Band minimum with anisotropic spin–orbit coupling, in a square lattice with plane group p4mm

A spin-½ particle in the infinite plane has H = p² + 1.5 p₁σy − 0.75 p₂σx + V, where p₁ and p₂ are the components of −i∇ along ∇x and across it (on the side of ∇y), and

V = 0.5 C₁ + 0.4 C₂ − 0.2 C₃
C₁ = cos x + cos y
C₂ = cos x cos y
C₃ = cos 3x cos y + cos x cos 3y

Lengths are in units of a/2π and energies of (2πħ/a)²/2m, for a square of side a. Reciprocal vectors G = (h, j) have integer entries, and |G|² = h² + j². Bound its least energy E₁ over all Bloch vectors.

Bounds are rounded outwards (lower ones down, upper ones up), and squared distances are rounded up. Percentages come from the printed numbers.

Term by term V ≥ −(0.5×2 + 0.4×1 + 0.2×2) = −1.8, and subdividing the cell proves V ≥ v = −1.01. First bound E₀, the least energy of p² + V, whose eigenfunction is positive and so fully symmetric.

function | t = p² | mean square
f₁ = 1 | 0 | 1
f₂ = cos x + cos y | 1 | 1
f₃ = cos x cos y | 2 | 1/4
f₄ = cos 2x + cos 2y | 4 | 1
f₅ = cos 2x cos y + cos x cos 2y | 5 | 1/2
f₆ = cos 3x + cos 3y | 9 | 1
f₇ = cos 3x cos y + cos x cos 3y | 10 | 1/2
f₈ = cos 3x cos 2y + cos 2x cos 3y | 13 | 1/2
f₉ = cos 4x cos y + cos x cos 4y | 17 | 1/2

C₁f₁ = f₂
C₂f₁ = f₃
C₃f₁ = f₇
Vf₁ = 0.5 f₂ + 0.4 f₃ − 0.2 f₇
C₁f₂ = f₁ + 2 f₃ + (1/2) f₄
C₂f₂ = (1/2) f₂ + (1/2) f₅
C₃f₂ = (1/2) f₅ + (1/2) f₆ + (1/2) f₈ + (1/2) f₉
Vf₂ = 0.5 f₁ + 0.2 f₂ + f₃ + 0.25 f₄ + 0.1 f₅ − 0.1 f₆ − 0.1 f₈ − 0.1 f₉

Orthogonal to f₁ and f₂, p² + V ≥ t + v ≥ 2 − 1.01 = 0.99. So E = −0.186 is a lower bound if the Schur complement of p² + V − E on f₁ and f₂ is nonnegative. Each other function lowers that by at most the product of its couplings over t + v − E, which leaves [[a, b], [b, c]], with
a = 0.186 − 0.04/1.176 − 0.02/9.176 ≥ 0.1498
c = 1.386 − 0.25/1.176 − 0.0625/3.176 − 0.005/4.176 − 0.01/8.176 − 0.005/12.176 − 0.005/16.176 ≥ 1.1505
|b| = |0.5 − 0.1/1.176| ≤ 0.415
As a > 0 and ac ≥ b², E₀ ≥ −0.186. From above, f₁ + u f₂ has energy (u + 1.2 u²)/(1 + u²), and u = −0.36 gives E₀ ≤ −0.181. More functions give −0.1851 ≤ E₀ ≤ −0.1850.

Without V the least energy is min [p² − 1.5 |p|] = −0.5625, so E₁ ≥ −1.573. Multiplying the minimizing spinor plane wave by that eigenfunction gives E₁ ≤ E₀ − 0.5625 ≤ −0.747. Completing squares, H = (p₁ + 0.75σy)² + (p₂ − 0.375σx)² − 0.703125 + V. A gauge field, even a matrix one, can't bring the kinetic energy below that of the spinor's modulus, so this diamagnetic inequality gives E₁ ≥ E₀ − 0.703125 ≥ −0.889. Or give a share s of p² to the spin terms and the rest to V, and add the two parts' least energies. These rows include the best of s = 0.1, 0.2, …, 0.9:

s | spin part ≥ | lattice part ≥ | E₁ ≥
0.6 | −0.938 | −0.303 | −1.241
0.8 | −0.704 | −0.398 | −1.102

V's symmetries that keep the two axes, with the spin turned to match, and time reversal leave 1/4 of the zone, a quadrilateral with corners Γ = (0, 0), X = (1/2, 0), X′ = (0, 1/2) and M = (1/2, 1/2). Keep 138 spinor waves, and use H ≥ p² − 1.5 |p| − 1.01 on the rest, with |p| ≥ |G| − max |k|, in a Schur complement at energy 0.5, to get a lower matrix. Cut the domain into cells, and let μ be the lower matrix's least eigenvalue at k, which is at most the lowest band there. For any point c, μ − |k − c|² is concave in k, so its least value at the corners bounds the whole cell. With rounded entries, eight triangles give E₁ ≥ −0.766:

corners | μ there | c | squared distance to c | least difference
Γ, X′, (1/4, 1/4) | −0.710, −0.639, −0.736 | (0.12, 0.18) | 0.047, 0.117, 0.022 | −0.758
Γ, (1/4, 0), (1/8, 1/8) | −0.710, −0.759, −0.740 | (0.22, 0.02) | 0.049, 0.002, 0.021 | −0.761
(1/8, 1/8), (1/4, 0), (1/4, 1/4) | −0.740, −0.759, −0.736 | (0.25, 0.08) | 0.018, 0.007, 0.029 | −0.766
(1/4, 0), (3/8, 1/8), (1/4, 1/8) | −0.759, −0.744, −0.754 | (0.27, 0.04) | 0.002, 0.019, 0.008 | −0.763
(1/4, 0), X, (3/8, 1/8) | −0.759, −0.715, −0.744 | (0.29, 0.03) | 0.003, 0.045, 0.017 | −0.762
(1/4, 1/8), (3/8, 1/8), (1/4, 1/4) | −0.754, −0.744, −0.736 | (0.27, 0.12) | 0.001, 0.012, 0.018 | −0.756
(1/4, 1/4), X′, M | −0.736, −0.639, −0.667 | (0.28, 0.33) | 0.008, 0.108, 0.078 | −0.747
(1/4, 1/4), X, M | −0.736, −0.715, −0.667 | (0.41, 0.2) | 0.029, 0.049, 0.099 | −0.766

Ritz's value at (1/4, 0) gives E₁ ≤ −0.75890. The slack is the distance to the best upper bound, as a share of E₀ − E₁ ≈ 0.574. Now bisect the worst cell repeatedly, each half keeping its parent's bound if that is better. Here the corner values and distances aren't rounded.

method | E₁ ≥ | slack | time
diamagnetic | −0.889 | 23% | –
sharing, s = 0.8 | −1.102 | 60% | –
two triangles | −0.816 | 9.9% | 30 ms
eight triangles | −0.7652 | 1.1% | 0.2 s
30 triangles | −0.75902 | 0.021% | 0.7 s

So −0.75902 ≤ E₁ ≤ −0.75890. At Γ the band is at least −0.710, so the minimum isn't there. The spin terms gain between 1.02 and 1.03 times what they do without V. At other couplings:

spin–orbit terms times | E₀ − E₁ | without V | a near-best k
0.5 | [0.145, 0.146] | 0.141 | (0.37, 0)
1 | [0.573, 0.575] | 0.563 | (0.25, 0)
1.5 | [1.280, 1.281] | 1.266 | (0.12, 0)